Charge transfer with five strictly correlated electrons on 9 sites of a body-centred cubic lattice

A finite lattice model has five electrons, at most two per site. With coordinates in units of 1/√3, the sites are A (1,1,0), B (0,0,1), C (2,0,1), D (1,1,2), E (3,1,2), F (2,0,3), G (1,1,4), H (3,1,4), J (2,2,5). The Coulomb pair energy 60/r is rounded to w = 60, 52, 37, 31, 26, 24, 23, 21, 20 at squared distances r² = 1, 4/3, 8/3, 11/3, 16/3, 19/3, 20/3, 8, 9. A pair on one site has w = 90. For 0 ≤ x ≤ 1 the mean occupations are ρ = A 0.6, B 1.3 − x, C 0.5, D 0.6, E 0.4, F 0.6, G 0.6, H 0.4, J x. A plan is a mixture of configurations (lists of occupied sites) with these means, and V(x) is the least mean repulsion of any plan.

The pair energies are
   A  B  C  D  E  F  G  H  J
A 90 60 60 52 37 31 26 23 20
B    90 52 60 31 37 31 24 21
C       90 60 60 52 31 31 23
D          90 52 60 52 37 31
E             90 60 37 52 31
F                90 60 60 37
G                   90 52 60
H                      90 60
J                         90

Lower bounds. For a potential u on the sites, let c be the least of repulsion minus summed u over the 882 configurations. Averaging over a plan gives V(x) ≥ c + Σ u_i ρ_i(x), a line of slope u_J − u_B. Each u below is optimal at the stated x, and a configuration that attains c is in brackets.
1. At x = 0, u = (77, 110, 105, 130, 75, 102, 60, 39, 0) has c = 440 − 454 = −14 (ABCFG) and Σuρ = 462.5 − 110x, so V ≥ 448.5 − 110x.
2. At x = 1, u = (0, 4, 39, 64, 28, 55, 42, 28, 13) has c = 424 − 173 = 251 (ACDGH) and Σuρ = 143.7 + 9x, so V ≥ 394.7 + 9x.
3. Lines 1 and 2 cross at x ≈ 0.45, where u = (21, 27, 44, 73, 29, 65, 45, 18, 0) has c = 409 − 186 = 223 (ABDFJ) and Σuρ = 198.3 − 27x, so V ≥ 421.3 − 27x.
4. Lines 1 and 3 cross at x ≈ 0.33, where u = (71, 78, 95, 111, 67, 83, 45, 35, 0) has c = 393 − 327 = 66 (ABCFJ) and Σuρ = 375.7 − 78x, so V ≥ 441.7 − 78x.
5. Lines 2 and 3 cross at x ≈ 0.74, where u = (1, 7, 26, 53, 17, 44, 31, 17, 0) has c = 365 − 69 = 296 (ABEFJ) and Σuρ = 113.1 − 7x, so V ≥ 409.1 − 7x.
6. Lines 1 and 4 cross at x ≈ 0.21, where u = (71, 95, 95, 111, 67, 83, 45, 35, 0) has c = 393 − 344 = 49 (ABCFJ) and Σuρ = 397.8 − 95x, so V ≥ 446.8 − 95x.
7. Lines 3 and 5 cross at x = 0.61, where u = (5, 11, 26, 57, 13, 44, 31, 13, 0) has c = 409 − 117 = 292 (ABDFJ) and Σuρ = 119.9 − 11x, so V ≥ 411.9 − 11x.
8. Lines 1 and 6 cross at x ≈ 0.11, where u = (73, 97, 97, 113, 67, 85, 47, 35, 0) has c = 440 − 399 = 41 (ABCFG) and Σuρ = 406.2 − 97x, so V ≥ 447.2 − 97x.
9. Lines 3 and 7 cross at x ≈ 0.59, where u = (19, 25, 40, 71, 27, 58, 45, 13, 0) has c = 409 − 173 = 236 (ABDFJ) and Σuρ = 184.3 − 25x, so V ≥ 420.3 − 25x.

Upper bounds. At both ends, and wherever the highest line changes, a plan attains it:
x = 0: 0.4 ABDFH + 0.2 BBCEG + 0.1 ABCFG + 0.1 ABDEG + 0.1 BBCFG + 0.1 BCDEG costs 0.4·444 + 0.2·446 + 0.1·440 + 0.1·438 + 0.1·473 + 0.1·466 = 448.5.
Lines 1 and 8, x = 1.3/13 = 0.1: 0.3 ABDFH + 0.2 BBCEG + 0.1 ABCFG + 0.1 ABDEG + 0.1 ABEFG + 0.1 BCDFJ + 0.1 BCDGH costs 0.3·444 + 0.2·446 + 0.1·440 + 0.1·438 + 0.1·410 + 0.1·433 + 0.1·430 = 437.5.
Lines 8 and 6, x = 0.4/2 = 0.2: 0.2 ABDFH + 0.2 ABEFG + 0.2 BCDGH + 0.1 ABCFJ + 0.1 ABDEG + 0.1 BBCEG + 0.1 BCDFJ costs 0.2·444 + 0.2·410 + 0.2·430 + 0.1·393 + 0.1·438 + 0.1·446 + 0.1·433 = 427.8.
Lines 6 and 4, x = 5.1/17 = 0.3: 0.3 ABEFG + 0.3 BCDGH + 0.1 ABCFJ + 0.1 ABDEH + 0.1 ABDFJ + 0.1 BCDFJ costs 0.3·410 + 0.3·430 + 0.1·393 + 0.1·428 + 0.1·409 + 0.1·433 = 418.3.
Lines 4 and 3, x = 20.4/51 = 0.4: 0.4 BCDGH + 0.2 ABEFG + 0.2 ABEFJ + 0.1 ABDFJ + 0.1 ACDFJ costs 0.4·430 + 0.2·410 + 0.2·365 + 0.1·409 + 0.1·426 = 410.5.
Lines 3 and 9, x = 1/2 = 0.5: 0.3 BCDGH + 0.2 ABEFJ + 0.1 ABDFJ + 0.1 ABEFG + 0.1 ACDGH + 0.1 ADEFJ + 0.1 BCFGJ costs 0.3·430 + 0.2·365 + 0.1·409 + 0.1·410 + 0.1·424 + 0.1·411 + 0.1·404 = 407.8.
Lines 9 and 7, x = 8.4/14 = 0.6: 0.3 BCDGH + 0.2 ABEFJ + 0.2 ADEFJ + 0.1 ABFGJ + 0.1 ACDGH + 0.1 BCFGJ costs 0.3·430 + 0.2·365 + 0.2·411 + 0.1·383 + 0.1·424 + 0.1·404 = 405.3.
Lines 7 and 5, x = 2.8/4 = 0.7: 0.2 ABEFJ + 0.2 BCDGH + 0.2 BCFGJ + 0.1 ACDGH + 0.1 ADEFJ + 0.1 ADEGJ + 0.1 ADFHJ costs 0.2·365 + 0.2·430 + 0.2·404 + 0.1·424 + 0.1·411 + 0.1·398 + 0.1·411 = 404.2.
Lines 5 and 2, x = 14.4/16 = 0.9: 0.3 ADFHJ + 0.2 BCEGJ + 0.2 BCFGJ + 0.1 ACDGH + 0.1 ADEFJ + 0.1 ADEGJ costs 0.3·411 + 0.2·377 + 0.2·404 + 0.1·424 + 0.1·411 + 0.1·398 = 402.8.
x = 1: 0.3 ADFHJ + 0.2 BCEGJ + 0.1 ACFGJ + 0.1 ADEFJ + 0.1 ADEGJ + 0.1 BCFGJ + 0.1 CDGHJ costs 0.3·411 + 0.2·377 + 0.1·400 + 0.1·411 + 0.1·398 + 0.1·404 + 0.1·437 = 403.7.
Mixing neighbouring plans attains it in between, so V is exact throughout. Its greatest sag below its end-to-end chord is 20.08, and relative to that the largest gap was 51% with 2 lines, 18% with 3, 13% with 4, 7.4% with 5, 1.8% with 6 and 0.87% with 7 or 8.

At a kink two potentials are optimal, so their difference stops a combination of counts n from fluctuating:
x | slope | in every optimal plan
0.1 | −110 → −97 | 17n(J) + 13n(AH) + 9n(CE) + 4n(BG) = 30, and also n(BDFG) = 3
0.2 | −97 → −95 | n(EHJ) = 1
0.3 | −95 → −78 | n(B) = 1
0.4 | −78 → −27 | 51n(GJ) + 34n(H) + 33n(F) + 13n(DE) + n(A) = 98, and also n(GJ) = 1
0.5 | −27 → −25 | 2n(GJ) − 2n(C) − 3n(H) − 5n(F) = −3
0.6 | −25 → −11 | n(HJ) = 1
0.7 | −11 → −7 | n(EH) − n(ABD) = −1
0.9 | −7 → 9 | n(CJ) − 6n(A) − 7n(B) = −5, and also n(AB) = 1
For any bias b between −78 and −27, V(x) − bx is least at x = 0.4.